Low levels of a linear potential with a Yukawa centre, bounded by tangent power laws

In the continuum in three dimensions, H = −∇² + V(r) (ħ = 1, mass ½), with V(r) = r − e^(−2r)/r. A level (n,ℓ) has n radial nodes and angular momentum ℓ. Bound (0,0), (0,1), (0,2), (1,1), (0,3), (2,0), (1,2), (0,4) and (1,3), with errors relative to each level's kinetic energy.

Bounds are rounded outwards (lower ones down, upper ones up). Errors and gaps come from the printed numbers.

Here V′ = 1 + (1 + 2r)e^(−2r)/r² is positive, and V″ = −2(1 + 2r + 2r²)e^(−2r)/r³. If V is a convex function of h(r), each tangent c + a h lies below V and bounds every level from below, by min–max. Concavity gives upper bounds. Any contact radius t is valid. The tables round the best t, and give the tangent's a and c, the level in the potential a h, and the bound that results. Errors are measured from the middle of the node count's intervals, in the last table.

For h = r², rV″ − V′ = (−3/r² − 6/r − 4)e^(−2r) − 1 is negative, so V is concave in h. Then a = 0.5/t + 0.5(1 + 2t)e^(−2t)/t³ and c = 0.5t + (−1.5/t − 1)e^(−2t). The oscillator gives E ≤ c + M√a, with M = 4n + 2ℓ + 3. This is best where t³V′ = t³ + (t + 2t²)e^(−2t) equals 0.5M².
level | M | t | a | c | level of a h | upper | error
(0,0) | 3 | 1.62 | 0.32817 | 0.7346 | 1.7186 | 2.454 | 31%
(0,1) | 5 | 2.3 | 0.2197 | 1.133 | 2.344 | 3.48 | 13%
(0,2) | 7 | 2.9 | 0.1728 | 1.445 | 2.910 | 4.36 | 8.3%
(1,1) | 9 | 3.4 | 0.1472 | 1.698 | 3.453 | 5.16 | 18%
(0,3) | 9 | 3.4 | 0.1472 | 1.698 | 3.453 | 5.16 | 6.6%
(2,0) | 11 | 3.9 | 0.1282 | 1.949 | 3.939 | 5.89 | 24%
(1,2) | 11 | 3.9 | 0.1282 | 1.949 | 3.939 | 5.89 | 14%
(0,4) | 11 | 3.9 | 0.128236 | 1.9494 | 3.9391 | 5.889 | 4.9%
(1,3) | 13 | 4.4 | 0.1136 | 2.200 | 4.382 | 6.59 | 12%

For h = −1/r^(3/2), rV″ + 5V′/2 = 2.5 + (0.5/r² + 1/r − 4)e^(−2r) is positive, so V is convex in h. Then a = 2√t (t² + e^(−2t) + 2t e^(−2t))/3 and c = 5t/3 + (4t − 1)e^(−2t)/(3t). By scaling, E ≥ c + ε a⁴, where ε is a node-count bound for −∇² − 1/r^(3/2).
level | ε | t | a | c | level of a h | lower | error
(0,0) | −0.29863 | 1 | 0.9373 | 1.8020 | −0.2305 | 1.571 | 64%
(0,1) | −0.0026538 | 1.88 | 3.332 | 3.160 | −0.327 | 2.83 | 44%
(0,2) | −0.00019705 | 2.5 | 6.631 | 4.175 | −0.381 | 3.79 | 32%
(1,1) | −0.00043492 | 2.3 | 5.405 | 3.845 | −0.371 | 3.47 | 84%
(0,3) | −0.000032362 | 3.1 | 11.297 | 5.169 | −0.527 | 4.64 | 24%
(2,0) | −0.0014003 | 2 | 3.858 | 3.355 | −0.310 | 3.04 | 125%
(1,2) | −0.000055882 | 2.9 | 9.571 | 4.837 | −0.469 | 4.36 | 67%
(0,4) | −0.0000080925 | 3.6 | 16.401 | 6.001 | −0.586 | 5.41 | 20%
(1,3) | −0.000012278 | 3.4 | 14.22 | 5.668 | −0.502 | 5.16 | 55%

For h = r, V″ = −2(1 + 2r + 2r²)e^(−2r)/r³ is negative, so V is concave in h. Then a = 1 + (1 + 2t)e^(−2t)/t² and c = (−2/t − 2)e^(−2t). By scaling, E ≤ c + ε a^(2/3), where ε is a node-count bound for −∇² + r.
level | ε | t | a | c | level of a h | upper | error
(0,0) | 2.3382 | 1.52 | 1.0836 | −0.1586 | 2.4668 | 2.309 | 15%
(0,1) | 3.3613 | 2.2 | 1.0137 | −0.0357 | 3.3919 | 3.357 | 1.9%
(0,2) | 4.2482 | 2.8 | 1.003113 | −0.01004 | 4.25701 | 4.2470 | 0.37%
(1,1) | 4.8845 | 3.3 | 1.00095 | −0.0035 | 4.8876 | 4.885 | 1.6%
(0,3) | 5.051 | 3.4 | 1.00075 | −0.00288 | 5.05353 | 5.0507 | 0.10%
(2,0) | 5.5206 | 3.7 | 1.00038 | −0.0016 | 5.5220 | 5.521 | 5.0%
(1,2) | 5.6298 | 3.8 | 1.000298 | −0.00126 | 5.63092 | 5.6297 | 0.43%
(0,4) | 5.7945 | 3.9 | 1.0002371 | −0.001030 | 5.795416 | 5.79439 | 0.033%
(1,3) | 6.3322 | 4.2 | 1.00012 | −0.00056 | 6.33271 | 6.3322 | 0.14%

A validated node count gives the true levels. They are shown with the gap between the best bounds above, the uncertified kinetic energy and mean radius, and the local power 1 + rV″/V′ there:
level | E between | envelope gap | ⟨T⟩ | ⟨r⟩ | power
(0,0) | 2.1700 and 2.1701 | 79% | 0.930 | 1.44 | 0.61
(0,1) | 3.3353 and 3.3354 | 46% | 1.15 | 2.21 | 0.93
(0,2) | 4.24173 and 4.24174 | 32% | 1.43 | 2.82 | 0.98
(1,1) | 4.8580 and 4.8581 | 86% | 1.65 | 3.23 | 0.99
(0,3) | 5.04895 and 5.04896 | 24% | 1.69 | 3.36 | 0.99
(2,0) | 5.4251 and 5.4252 | 130% | 1.91 | 3.62 | 1.00
(1,2) | 5.62162 and 5.62163 | 67% | 1.89 | 3.74 | 1.00
(0,4) | 5.793745 and 5.793747 | 20% | 1.93 | 3.86 | 1.00
(1,3) | 6.32926 and 6.32927 | 55% | 2.12 | 4.22 | 1.00

Of the eight steps between these levels in order of energy, the envelopes prove (0,0) < (0,1) and (0,1) < (0,2). Concavity in r² itself (Baumgartner–Grosse–Martin) puts (1,1) below (0,3), (2,0) below (1,2) and (1,2) below (0,4), in fact by 0.19, 0.20 and 0.17.